Using the spin of an open shell in a 2-RDM bound: 7 electrons in 6 orbitals of nitrogen difluoride with its N–F3 bond stretched to 2.85 Å

Nitrogen difluoride (F₂N, SMILES F[N]F, with its heavy atoms numbered from the left), with its N–F3 bond stretched from 1.33 to 2.85 Å. Bond lengths in Å: F1–N 1.33. We keep 7 electrons in 6 localized ROHF/cc-pVDZ orbitals of the doublet, and freeze the other 18. Filled in the mean field: 1 = σ(F1–N), 2 = σ(N–F3), 3 = s(N). Half filled: 4 = p(N). Empty: 5 = σ*(F1–N), 6 = σ*(N–F3).

H = Σ h_pq E_pq + ½ Σ (pq|rs)(E_pq E_rs − δ_qr E_ps), where E_pq = a_p†a_q + b_p†b_q, and a and b annihilate up and down electrons. Our bounds are for this finite model, defined by these rounded integrals, with h_pq = h_qp, (pq|rs) = (qp|rs) = (rs|pq) and all others zero. Repulsion integrals under 8 were replaced by their mean field. All energies are in millihartree.
h11 = −4164, h22 = −2406, h33 = −3960, h44 = −3626, h55 = −3255, h66 = −3156, h12 = −5, h13 = −276, h15 = 342, h23 = −40, h25 = 34, h26 = −698, h35 = 92, h36 = −45, h56 = 4
(11|11) = 890, (11|22) = 265, (11|33) = 479, (11|44) = 546, (11|55) = 749, (11|66) = 450, (22|22) = 564, (22|33) = 320, (22|44) = 307, (22|55) = 283, (22|66) = 427, (33|33) = 758, (33|44) = 687, (33|55) = 572, (33|66) = 543, (44|44) = 729, (44|55) = 604, (44|66) = 522, (55|55) = 724, (55|66) = 489, (66|66) = 522
(13|13) = 24, (14|14) = 19, (15|15) = 217, (16|16) = 13, (23|23) = 34, (24|24) = 9, (25|25) = 9, (26|26) = 223, (34|34) = 130, (35|35) = 71, (36|36) = 92, (45|45) = 35, (46|46) = 26, (56|56) = 26
(11|13) = 36, (11|15) = 104, (11|25) = −13, (11|26) = 152, (11|35) = −90, (22|15) = −42, (22|23) = 10, (22|26) = −150, (22|36) = 23, (22|56) = −9, (33|13) = −12, (33|15) = −143, (33|26) = 206, (33|35) = 59, (33|56) = 11, (44|13) = 21, (44|15) = −123, (44|25) = −9, (44|26) = 195, (44|35) = −9, (55|13) = 23, (55|15) = 9, (55|25) = −12, (55|26) = 173, (55|35) = −49, (66|13) = 14, (66|15) = −82, (66|26) = 72, (66|36) = 11
(12|36) = 9, (12|56) = −10, (13|15) = −24, (13|26) = 9, (13|35) = −36, (14|34) = 20, (14|45) = −22, (15|26) = −48, (15|35) = −17, (16|23) = 8, (16|25) = −9, (16|36) = 13, (16|56) = −14, (23|36) = 55, (23|56) = −12, (24|46) = 15, (25|26) = −10, (25|36) = −10, (25|56) = 14, (34|45) = −28, (36|56) = −19

How cheaply can we narrow the window on the energy E of the lowest doublet, and how much comes from its spin alone? The variational 2-RDM (two-electron reduced density matrix) lower bound, or bootstrap, is a semidefinite program. Its unknowns are the one- and two-body moments (expectation values), and it minimizes ⟨H⟩ under conditions that the true state meets. The moments that it finds, the minimizer, need not be those of any state. They can be taken real, and averaged over spin rotations and the changes of orbitals' signs that leave H unchanged. For an open shell, averaging over rotations makes the program smaller but the bound weaker. We start with the sum rules ⟨N⟩ = 7, ⟨E_pq N⟩ = 7⟨E_pq⟩ and ⟨S²⟩ = ¾, and with ⟨O†O⟩ ≥ 0 for every O that removes two electrons (the P condition), adds two (Q) or moves one (G). Our plan from the start is to take the state with Sz = S in place of the average over rotations. In the first step we compare that with some cheap conditions, and then we set a target for the gap. At each later step we try further conditions, going on to larger ones, up to a limit, if none gains much. We shortlist them by their results, and from that list keep the cheapest that meets the target, or else the cheapest that gains at least three quarters as much as the best.

For orbital 1, say, α1 = a1†a1, β1 = b1†b1, α1′ = 1 − α1, n1 = E11, m1 = 2 − n1, q1 = n1 − 1, S1 is its spin, and s1 and d1 project on single and double occupation. A configuration lists the number of electrons in each orbital. The upper bound comes from a trial state, here the lowest doublet eigenvector, at −15626.764. Its main configurations, with their weights rounded down, are 222100 41.4%, 212101 32.9%, 202102 23.0%, 022120 0.44%, 211102 0.41%, 012121 0.34%. Numbers are computed in floating point unless they are called proved. Proved bounds are rounded outwards. Unproved energies and gains can be off by 1 in their last digit, as we round them so that they add up. Working uses the printed numbers, an expectation value given without working uses the unrounded moments, and a 0 may be a small number rounded.

Step 1. P, Q and G give −15634.745, which leaves a gap of 7.981. We show a few of the moments, rounded, in units of 10⁻⁴. We mostly pick ones that differ a lot from the trial state's, or that a test below depends on.
moment | meaning | trial state | minimizer
s2 | σ(N–F3) singly occupied | 3419 | 2358
s4 | p(N) singly occupied | 10000 | 9940
q2q4 | excess electrons in σ(N–F3) times excess electrons in p(N) | 0 | −227
S2·S6 | spin correlation of σ(N–F3) and σ*(N–F3) | −315 | −727
S4·S6 | spin correlation of p(N) and σ*(N–F3) | 278 | 721
E62 | an electron from σ(N–F3) to σ*(N–F3) | 793 | 978
E62² | a pair from σ(N–F3) to σ*(N–F3) | −6290 | −7078
Against the trial state, the minimizer changes the terms of H that move no electrons by +39.11. Among the others, it saves most on moving a pair from σ(N–F3) to σ*(N–F3) (−17.57), then an electron from σ(N–F3) to σ*(N–F3) (−13.49).

In this step we search separately for inequalities that involve the total spin, and reserve up to two numbered tests for them, even if other kinds of test promise more. To find the other numbered tests, we scan thousands of simple inequalities and equations at the minimizer, and pick a few that it breaks, favouring short ones with a large estimated gain. For contrast, we sometimes add one that it meets.

(1) While σ(N–F3) holds one electron, the other orbitals have spin 0 or 1, to make ½ in all. Then S2·S = ½(S² + S2² − (S − S2)²) is ¾ or −¼. So S2·S ≥ −¼ s2.
⟨S2·S⟩ = ⟨¾ s2 + S1·S2 + S2·S3 + S2·S4 + S2·S5 + S2·S6⟩ = ¾(2358) + (−38) + (−31) + (−1844) + 3 + (−727) = −868.5
⟨¼ s2 + S2·S⟩ = ¼(2358) + (−868.5) = −279, which is impossible. The trial state gives 561. Mixing in 279/840 ≈ 33% of the trial state would repair it, so alone it can close at most that much of the gap.

(2) X = α2 + α4 + β4 − 1 takes integer values, so X(X − 1) ≥ 0.
⟨½X(X − 1)⟩ = ⟨1 − α2 − α4 − β4 + α2α4 + α2β4 + α4β4⟩ = 10000 − 6148 − 4980 − 4980 + 2393 + 3622 + 10 = −83, which is impossible. The trial state gives 0.

(3) W = 2 S2·S4 + S2·S6 vanishes unless σ(N–F3) has an unpaired electron. If only orbital 4 has one too, W ≥ −3/2, and if only 6 has, W ≥ −¾. If both have, W is ¾ in the quartet and −¾ ± ½√3 in the doublets. So, rounding down, W ≥ −(13/8) s2.
⟨(13/8) s2 + 2 S2·S4 + S2·S6⟩ = (13/8)(2358) + 2(−1844) + (−727) ≈ −583, which is impossible. The trial state gives 253.

Erdahl's T1 condition is ⟨O†O + OO†⟩ ≥ 0 for any sum O of products of three annihilators. The three-body terms cancel. T2 is like T1, but for products of a creator followed by two annihilators. Braces limit O to some orbitals. Three sets in braces give the orbitals for each of O's three factors. Doublet or quartet limits O to that spin. We can ask that a few orbitals have a positive reduced density matrix, with only the electron numbers and spins that the other orbitals can complete. Its higher moments are new unknowns, shared with any other condition on those orbitals.
A condition's cost is its number of Lagrange multipliers: one for an equation or inequality, and r(r + 1)/2 for each spin block with r rows, which makes 2034 for P, Q and G. Its least eigenvalue is that of its matrix at the current minimizer, in the moments' units, with a row for each distinct product of operators. Its gain is the rise in the bound when we add it and solve again. A density matrix has a row for each allowed state. Higher moments are chosen to make the least eigenvalue as large as possible, even where kept conditions share them.
Instead of averaging over rotations, we can take the member |ψ⟩ of the multiplet with Sz = S. Its up and down moments are then separate unknowns, the sum rules say that N↑ − 4, N↓ − 3 and S₊ = Σ a_p†b_p annihilate it, and each block has one change in Sz instead of one spin.
To search for good orbitals for a type of condition, we estimate the gains of many choices, solve with up to three of the most promising, and list the best. Other candidates may just take the orbitals of a numbered test. In all we solve with 15 conditions, and list 8.
condition | cost | least eigenvalue | gain
(1) alone | 1 | – | 0.043
density matrix of {2,4} | 15 | −21 | 0.072
density matrix of {2,4,6} | 104 | −31 | 0.533
density matrix of {1,3,5} | 104 | −2.8 | 1.498
T2 on {5}†{1,2,6}{1,2,5,6} | 141 | −50 | 0.521
T1 on {1,3,4,5} | 220 | −73 | 1.531
quartet T2 on {1,2,3,5,6}†{1,3,5}{2,3,5} | 465 | −52 | 1.578
P, Q and G for Sz = S | 5772 | – | 3.849
Taking Sz = S gains most in this table, but we put a low cap on the others' cost. Adding all of T1 instead would gain 4.278 at a cost of 2695. As planned, we take Sz = S from now on, and the gap falls to 4.132. We set a target of 0.4.

Step 2. The unit is now 10⁻⁵.
moment | meaning | trial state | minimizer
α4 − β4 | spin density of p(N) | 70272 | 70685
α6 − β6 | spin density of σ*(N–F3) | 33053 | 32849
S2·S5 | spin correlation of σ(N–F3) and σ*(F1–N) | −95 | −398
S4·S5 | spin correlation of p(N) and σ*(F1–N) | −99 | 267
E51E62 | electrons from σ(F1–N) to σ*(F1–N) and from σ(N–F3) to σ*(N–F3) | 1521 | 4609

The negative eigenvalues of the whole T1 matrix, over spin orbitals, add up to −8658 in those units, with most weight on products of the orbitals 156 (14%), 145 (12%), 125 (12%) and 356 (6%). Those of T2 add up to −39631, led by 5†25 (6%), 5†56 (5%), 2†15 (5%) and 5†45 (5%).

(4) In a doublet, the spins of σ(F1–N) and σ*(F1–N) are correlated equally along every axis, since 3 S1z S5z − S1·S5 has spin 2, which can't couple ½ to ½.
⟨3 S1z S5z − S1·S5⟩ = ⟨−½ α1′α5 + ½ β1′α5 + ½ α1′β5 + a1†b5†b1a5 − ½ β1′β5⟩ = −½(1301) + ½(1316) + ½(1299) + 8 − ½(1415) = −42.5, which is impossible.

(5) The spin of p(N) can couple to σ*(F1–N) only while that holds one electron, and S4·S5 is −¾ in a singlet and ¼ in a triplet. So S4·S5 ≤ ¼ s5.
⟨¼ s5 − S4·S5⟩ = ¼(533) − 267 ≈ −134, which is impossible. The trial state gives 270. So alone it can close at most 134/404 ≈ 33% of the gap.

Spin-resolved P, Q and G count only the part of O|ψ⟩ whose spin equals its Sz = M ≥ 0. With O′ = [S₊, O] and O″ = [S₊, O′], its squared norm is ⟨O†O⟩ − ⟨O′†O′⟩/(2M + 2) + ⟨O″†O″⟩/(2(2M + 2)(2M + 3)). The quadrupole sum rules say that all two-body operators of spin 2 have zero expectation in a doublet.
We solve with 14 conditions, and list 10.
condition | cost | least eigenvalue | gain
(5) alone | 1 | – | 0.019
density matrix of {4,5} | 26 | – | 0.020
T2 on {2,5} | 116 | −128 | 0.028
quadrupole sum rules | 120 | – | 0.480
density matrix of {1,3,5} | 218 | – | 1.002
T2 on {1,5}†{4}{1,3,5} | 384 | −679 | 0.432
T1 on {1,5}{1,3,4}{3,4,5} | 526 | −510 | 0.892
spin-resolved Q | 786 | −1648 | 0.378
spin-resolved P | 786 | −1416 | 0.331
spin-resolved G | 3294 | −1830 | 1.026
We keep the density matrix of {1,3,5}, and the gap falls to 3.130.

Step 3. The unit is now 10⁻⁴.
moment | meaning | trial state | minimizer
α2 − β2 | spin density of σ(N–F3) | −392 | −424
α4 − β4 | spin density of p(N) | 7027 | 7086
S4·S5 | spin correlation of p(N) and σ*(F1–N) | −10 | 33
E51E62 | electrons from σ(F1–N) to σ*(F1–N) and from σ(N–F3) to σ*(N–F3) | 152 | 405
E52E65 | electrons from σ(N–F3) to σ*(F1–N) and from σ*(F1–N) to σ*(N–F3) | −18 | −114

The negative eigenvalues of T1 add up to −817, led by 125 (14%), 156 (14%), 145 (11%) and 126 (6%). Those of T2 add up to −3743, led by 5†25 (7%), 5†56 (6%), 5†45 (5%) and 2†15 (5%).

(6) In a doublet, the spins of p(N) and σ*(N–F3) are correlated equally along every axis, since S4·S6 − 3 S4z S6z has spin 2, which can't couple ½ to ½.
⟨S4·S6 − 3 S4z S6z⟩ = ⟨−½ α4α6 + ½ β4α6 + ½ α4β6 − a4†b6†b4a6 − ½ β4β6⟩ = −½(4242) + ½(1450) + ½(2398) − (−156) − ½(10) = −46, which is impossible.

(7) This tests the amplitude for moving an electron from σ(N–F3) to σ*(N–F3) with the T2 operators u = a2†a1b5, v = b2†b1b5, w = a6†a1b5 and x = a6†b1a5, writing (u,v) for ⟨u†v + vu†⟩.
(u,u) = ⟨α1α2′β5 + α1′α2β5′⟩ = ⟨β5 + α1′α2 − α1′β5 − α2β5⟩ = 175 + 92 − 125 − 135 = 7
(v,v) = ⟨β1β2′β5 + β1′β2β5′⟩ = ⟨β5 + β1′β2 − β1′β5 − β2β5⟩ = 175 + 91 − 137 − 97 = 32
(w,w) = ⟨α1β5α6′ + α1′β5′α6⟩ = ⟨β5 − α1′β5 + α1′α6 − β5α6⟩ = 175 − 125 + 71 − 99 = 22
(x,x) = ⟨β1α5α6′ + β1′α5′α6⟩ = ⟨α5 − β1′α5 + β1′α6 − α5α6⟩ = 191 − 131 + 88 − 98 = 50
(u,v) = ⟨a1†b2†b1a2⟩ = 21
(u,w) = ⟨a6†a2α1′ − a6†a2β5⟩ = 18 − (−6) = 24
(u,x) = 0
(v,w) = ⟨a6†b1†b2a1⟩ = −23
(v,x) = ⟨a6†b5†b2a5⟩ = −49
(w,x) = ⟨−a1†b5†b1a5⟩ = 0
For O = u − v − w − x, (O,O) = 7 + 32 + 22 + 50 − 2(21) − 2(24) − 2(0) + 2(−23) + 2(−49) + 2(0) = −123, which is impossible. The trial state gives 98.

The Brillouin conditions are ⟨[H, E_pq]⟩ = 0, which holds in any eigenstate.
We solve with 15 conditions, and list 11.
condition | cost | least eigenvalue | gain
(7) with any coefficients | 10 | −36 | 0.071
Brillouin conditions | 15 | – | 0.009
T2 on {2,6}†{1}{5} | 48 | −42 | 0.102
T2 on {2,5} | 116 | −21 | 0.060
quadrupole sum rules | 120 | – | 0.382
density matrix of {2,5,6} | 218 | – | 0.502
T2 on {1,5,6}†{5}{2,6} | 384 | −71 | 0.291
T1 on {2,6}{1,2,5}{1,5,6} | 526 | −50 | 0.307
spin-resolved P | 786 | −164 | 0.294
spin-resolved Q | 786 | −179 | 0.361
spin-resolved G | 3294 | −193 | 0.767
We keep spin-resolved G, and the gap falls to 2.363.

Step 4.
moment | meaning | trial state | minimizer
d5 | σ*(F1–N) doubly occupied | 136 | 151
m1q4 | holes in σ(F1–N) times excess electrons in p(N) | 0 | −45
q2n5 | excess electrons in σ(N–F3) times electrons in σ*(F1–N) | 47 | 143
α2 − β2 | spin density of σ(N–F3) | −392 | −368
α6 − β6 | spin density of σ*(N–F3) | 3305 | 3254
Against the trial state, the minimizer changes the terms of H that move no electrons by +1.73. Among the others, it saves most on moving two electrons from σ(F1–N) and σ(N–F3) to σ*(F1–N) and σ*(N–F3) (−2.03), then a pair from σ(F1–N) to σ*(F1–N) (−1.17), then a pair from s(N) to σ*(F1–N) (−1.03).

The negative eigenvalues of T1 add up to −530, led by 156 (12%), 125 (10%), 145 (9%) and 135 (7%). Those of T2 add up to −2367, led by 5†25 (5%), 5†56 (5%), 2†15 (5%) and 5†45 (4%).

(8) An orbital that is empty or doubly occupied acts as a spin ½ (Anderson's pseudospin), which adding a pair flips. W = ¼[(n1 − 1)(n4 − 1) + (E14² + E41²)] is a product of the pseudospins of σ(F1–N) and p(N). It is ¼ or −¾ if neither is singly occupied, and otherwise 0. So W ≤ ¼(1 − s4).
⟨¼(1 − s4) − W⟩ = ⟨½ − ¼ α1′ − ¼ β1′ − ½ α4 − ½ β4 + ¼ α1′α4 + ¼ β1′α4 + ¼ α1′β4 + ¼ β1′β4 + ½ α4β4 − a4†b4†b1a1⟩ = 5000 − ¼(123) − ¼(140) − ½(8522) − ½(1475) + ¼(94) + ¼(101) + ¼(7) + ¼(16) + ½(9) − 4 = −9.25, which is impossible. The trial state gives 0.

(9) This tests the amplitude for moving two electrons from σ(F1–N) and σ*(N–F3) to σ(N–F3) and σ*(F1–N) with the T2 operators u = a5†b2b5, v = a5†b5b6, w = a5†b1b6 and x = a6†b2b5.
(u,u) = ⟨β2α5′β5 + β2′α5β5′⟩ = ⟨α5 − β2α5 + β2β5 − α5β5⟩ = 23
(v,v) = ⟨α5′β5β6 + α5β5′β6′⟩ = ⟨α5 − α5β5 − α5β6 + β5β6⟩ = 17
(w,w) = ⟨β1α5′β6 + β1′α5β6′⟩ = ⟨β6 + β1′α5 − β1′β6 − α5β6⟩ = 2472
(x,x) = ⟨β2β5α6′ + β2′β5′α6⟩ = ⟨α6 + β2β5 − β2α6 − β5α6⟩ = 3824
(u,v) = ⟨b6†b2α5 − b6†b2β5⟩ = −20
(u,w) = ⟨b2†b5†b6b1⟩ = 159
(u,x) = ⟨a5†a6 − a5†a6β2 − a5†a6β5⟩ = −235
(v,w) = ⟨−b5†b1α5 + b5†b1β6⟩ = 61
(v,x) = ⟨a5†b2†b6a6⟩ = 76
(w,x) = 0
For O = 20u + 14v − 2w + x, (O,O) = 400(23) + 196(17) + 4(2472) + 3824 + 560(−20) − 80(159) + 40(−235) − 56(61) + 28(76) − 4(0) = −8364, which is impossible. The trial state gives 9748. So alone it can close at most 8364/18112 ≈ 46% of the gap.

(10) The spin of σ*(F1–N) can't pair fully with σ(N–F3) and σ*(N–F3) at once. They have spin j ≤ 1, and its product with a spin ½ is at least −(j + 1)/2. So S5·(S2 + S6) ≥ −s5.
⟨s5 + S2·S5 + S5·S6⟩ = 58 + (−20) + (−17) = 21, so it holds. The trial state gives 41.

T2′ extends T2 by letting each of its two squares add its own single annihilators, on any of the same orbitals, to O.
We solve with 27 conditions, and list 12. From a long list like this one we also drop some at random, but never the best of all.
condition | cost | least eigenvalue | gain
(9) alone | 1 | – | 0.038
density matrix of {1,4} | 26 | – | 0.020
(8) for every choice of orbitals | 30 | – | 0.020
T2 on {1,4} | 116 | −11 | 0.008
quadrupole sum rules | 120 | – | 0.132
T2′ on {1,4} | 216 | −12 | 0.011
density matrix of {2,5,6} | 218 | – | 0.304
T1 on {1,2,3,6} | 620 | −19 | 0.169
spin-resolved P | 786 | −5.0 | 0.014
spin-resolved Q | 786 | −4.6 | 0.086
T1 on {1,2,3,5,6} | 2660 | −39 | 0.757
T2 on {1,5}†{2,5,6}{1,2,3,6} | 3764 | −38 | 0.451
The last addition has cut the gain of spin-resolved P from 0.294 to 0.014. We keep T1 on {1,2,3,5,6}, and the gap falls to 1.606.

Step 5.
moment | meaning | trial state | minimizer
s4 | p(N) singly occupied | 10000 | 9957
q2n5 | excess electrons in σ(N–F3) times electrons in σ*(F1–N) | 47 | 131
α2 − β2 | spin density of σ(N–F3) | −392 | −364
α6 − β6 | spin density of σ*(N–F3) | 3305 | 3282
E51E62 | electrons from σ(F1–N) to σ*(F1–N) and from σ(N–F3) to σ*(N–F3) | 152 | 327

The negative eigenvalues of T1 add up to −124, led by 145 (23%), 345 (12%), 246 (6%) and 446 (6%). Those of T2 add up to −979, led by 5†45 (7%), 5†25 (6%), 5†56 (5%) and 3†23 (3%).

(11) In a doublet, the spins of σ*(F1–N) and σ*(N–F3) are correlated equally along every axis, since 3 S5z S6z − S5·S6 has spin 2, which can't couple ½ to ½.
⟨3 S5z S6z − S5·S6⟩ = ⟨½ α5α6 − ½ β5α6 − ½ α5β6 + a5†b6†b5a6 + ½ β5β6⟩ = ½(84) − ½(87) − ½(59) + 12 + ½(26) = −6, which is impossible.

We solve with 17 conditions, and list 12.
condition | cost | least eigenvalue | gain
Brillouin conditions | 15 | – | 0.002
quadrupole sum rules | 120 | – | 0.088
density matrix of {2,5,6} | 218 | – | 0.138
spin-resolved Q | 786 | −3.7 | 0.073
spin-resolved P | 786 | −5.6 | 0.005
T2′ on {1,4,5} | 1896 | −12 | 0.035
T2 on {1,3,5}†{1,4}{3,4,5} | 2592 | −28 | 0.214
T1 on {4,5}{1,2,4}{1,2,3,5,6} | 3180 | −17 | 0.161
T2 on {1,5}†{2,5,6}{1,2,3,6} | 3764 | −9.6 | 0.110
T2 on {1,2,3,5}†{4}{1,2,3,5,6} | 4080 | −33 | 0.585
all of T1 | 8610 | −18 | 0.279
T2 on {1,2,3,5}†{3,4}{1,4,5,6} | 8644 | −32 | 0.525
We keep T2 on {1,2,3,5}†{4}{1,2,3,5,6}, and the gap falls to 1.021.

Step 6.
moment | meaning | trial state | minimizer
m1q2 | holes in σ(F1–N) times excess electrons in σ(N–F3) | 46 | 123
q2n5 | excess electrons in σ(N–F3) times electrons in σ*(F1–N) | 47 | 129
α2 − β2 | spin density of σ(N–F3) | −392 | −377
α6 − β6 | spin density of σ*(N–F3) | 3305 | 3279
E51E62 | electrons from σ(F1–N) to σ*(F1–N) and from σ(N–F3) to σ*(N–F3) | 152 | 255

The negative eigenvalues of T1 add up to −55, led by 446 (15%), 125 (11%), 246 (11%) and 445 (7%). Those of T2 add up to −487, led by 5†25 (5%), 5†56 (4%), 3†23 (4%) and 3†36 (3%).

We solve with 13 conditions, and list 12.
condition | cost | least eigenvalue | gain
Brillouin conditions | 15 | – | 0.002
quadrupole sum rules | 120 | – | 0.058
density matrix of {2,5,6} | 218 | – | 0.079
density matrices of all pairs | 390 | – | 0.000
spin-resolved P | 786 | −0.66 | 0.003
spin-resolved Q | 786 | −3.0 | 0.031
density matrices of {1,3,4}, {2,4,5}, {2,5,6} and {3,4,5} | 872 | – | 0.092
T2 on {1,3,5,6}†{2,3,5,6}{2,3,5,6} | 8432 | −8.3 | 0.164
T2 on {2,3,5,6} | 8432 | −8.4 | 0.080
all of T1 | 8610 | −10 | 0.090
T2 on {1,2,3,5}†{3,4}{1,4,5,6} | 8644 | 0.06 | 0.000
T2 on {1,3,5,6}†{2,3,6}{1,2,3,5,6} | 15852 | −11 | 0.444
We keep T2 on {1,3,5,6}†{2,3,6}{1,2,3,5,6}, and the gap falls to 0.577.

We stop here, at our limit of six steps.

The bound falls short of the target. All three spin-resolved conditions and the quadrupole sum rules, in place of our additions, would leave 2.847. Leaving out each addition in turn would lose 0.105, 0.088, 0.109, 0.256 and 0.444. For comparison, P, Q and G for Sz = S would leave 1.776 with all of T1 at a cost of 8610, or 0.049 with all of T2′ at a cost of 109632.

For the conditions that we kept, the Lagrange multipliers write H as a constant plus terms with nonnegative expectation values (a sum-of-squares certificate, too long to print). Rounding them and the trial state, checking in exact arithmetic and rounding the result outwards proves −15627.341 ≤ E ≤ −15626.764.
Evaluating the certificate in the trial state shows where the remaining gap is, rounded so as to add up: 0.009 in P, 0.075 in Q, 0.034 in G, 0.039 in the density matrix of {1,3,5}, 0.097 in spin-resolved G, 0.076 in T1 on {1,2,3,5,6}, 0.062 in T2 on {1,2,3,5}†{4}{1,2,3,5,6} and 0.185 in T2 on {1,3,5,6}†{2,3,6}{1,2,3,5,6}.